Ground state of 25 particles with the Yukawa repulsion exp(−r)/r in a 2D harmonic trap

25 identical classical particles move in 2 dimensions, each with the energy U = ρ²/2 at distance ρ from the centre. Each of the 300 pairs adds v = exp(−r)/r, with r the straight-line distance. Enclose the lowest energy E₀ over all configurations.

Bounds are rounded outwards (lower ones down, upper ones up). Gaps come from the printed bounds, and shares of the gap are rounded so that they add up.

The tangent in r² at r = 2.12 gives v ≥ 0.14494 − 0.019653r² (rounded outwards). As Σ_pairs r² ≤ 25 Σρ², each particle is left with U − 0.491325ρ² ≥ 0, and E₀ ≥ 43.4. A regular 25-gon at ρ = 1.94 has the distances 0.486, 0.965, 1.428, 1.869, 2.281, 2.656, 2.99, 3.276, 3.511, 3.69, 3.811, 3.872. Unrounded, they give v = 1.264, 0.3949, 0.1678, 0.08252, 0.04482, 0.02644, 0.01683, 0.01153, 0.008510, 0.006767, 0.005804, 0.005374, with U = 1.8818, so E₀ ≤ 98.0.

The best of 600 numerical descents (one mirror line), with its particles grouped by ρ, and with distances and energies from the unrounded positions:
particles | ρ | azimuths φ (°) | nearest r | ΣU | Σv within
3 | 0.49 to 0.5 | 56 176 296 | 0.86 | 0.3699 | 1.4758
9 | 1.14 to 1.36 | 36 76 115 155 195 236 276 317 356 | 0.86 to 0.88 | 7.4044 | 5.9690
13 | 2.1 to 2.26 | 0 27 56 85 111 138 167 195 222 249 276 304 333 | 0.92 to 1.03 | 31.0835 | 5.6320
Pairs between rows add 6.7815 (1 with 2), 2.2193 (1 with 3), 11.4883 (2 with 3). The total, verified and rounded up, gives E₀ ≤ 72.424.

Let K(x, x′) = Σ_m K_m(ρ, ρ′) cos m(φ − φ′). If each K_m is a positive semidefinite form in a few functions of ρ, then Σ_ij K, with i = j included, is a sum of squares. Subtracting it and sharing the one-body terms among the pairs gives E₀ ≥ 300 min [v − 2K(x, x′) + W(x) + W(x′)] with W = [U − K(x, x)]/24. With functions adapted to the trial configuration above, a semidefinite program picks K at sampled positions, and the minimum is then bounded rigorously on small cells, and far out by the growth of U. Its dual, the relaxed optimum, is a pair distribution that no configuration need have. The table gives its (uncertified) particle count and mean ρ in zones cut midway between the rows above. Gaps are relative to 25a|v′(a)| = 20.9, with a = 0.916 the median nearest distance.
functions for m = 0, 1, … | relaxed optimum | lower bound | gap | seconds
4 2 1 1 1 | 0.31 at 0.45, 19.05 at 1.25, 5.64 at 2.37 | 58.5 | 67% | 5.4
5 3 2 2 2 1 1 1 | 5.06 at 0.71, 6.45 at 1.39, 13.49 at 2.03 | 67.17 | 25% | 6.6
6 5 4 4 3 3 2 2 1 1 1 | 1.89 at 0.28, 9.17 at 1.17, 13.94 at 2.13 | 71.713 | 3.4% | 8.2
8 7 6 6 5 5 4 4 3 3 2 2 2 1 1 1 1 | 3.53 at 0.55, 8.72 at 1.32, 12.75 at 2.19 | 72.289 | 0.65% | 18
11 9 8 8 8 7 7 6 6 5 5 4 4 4 3 3 2 2 2 2 1 1 1 | 3.24 at 0.52, 8.91 at 1.3, 12.85 at 2.19 | 72.354 | 0.33% | 52

A harmonic costs nothing on a thin ring where its own sum vanishes. On the trial's largest row, the unrounded angles give Σ_ij cos m(φ − φ′) = 0.003, 0.0008, 0.07, 0.05, 0.001, 0.02, 0.02, 0.0003, 0.26, 0.76, 0.03, 0.42, 163.98, 0.67 for m = 1 to 14. Of the best kernel's gap of 0.070 (with shares from unrounded values), 16% is the trial's Σ_ij K, led by m = 9 (5%). Passing from sampled positions to whole cells loses 61%, and the rest is pairs above the minimum.

The number n of particles with ρ < 1.75 is 12 in the trial and 12.15 in the best kernel's relaxed optimum. Once n is fixed, pairs with two, one or no particles there can have separate minima. For n = 12 a new kernel gives 66 × 0.240728 + 156 × 0.241139 + 78 × 0.241765 ≥ 72.363. One more kernel is made for n = 0 to 11 together and one for n = 13 to 25 together (123 s in all), and each n takes the best bound from any kernel, the earlier ones included:
n | E, at least
0 to 9 | 72.517
10 | 72.457
11 | 72.397
12 | 72.363
13 | 72.377
14 | 72.413
15 to 25 | 72.449
Bounds above 72.424 rule out all but n = 11 to 14 for a ground state. In all, 72.363 ≤ E₀ ≤ 72.424, a gap of 0.29% against the tangent's 139%.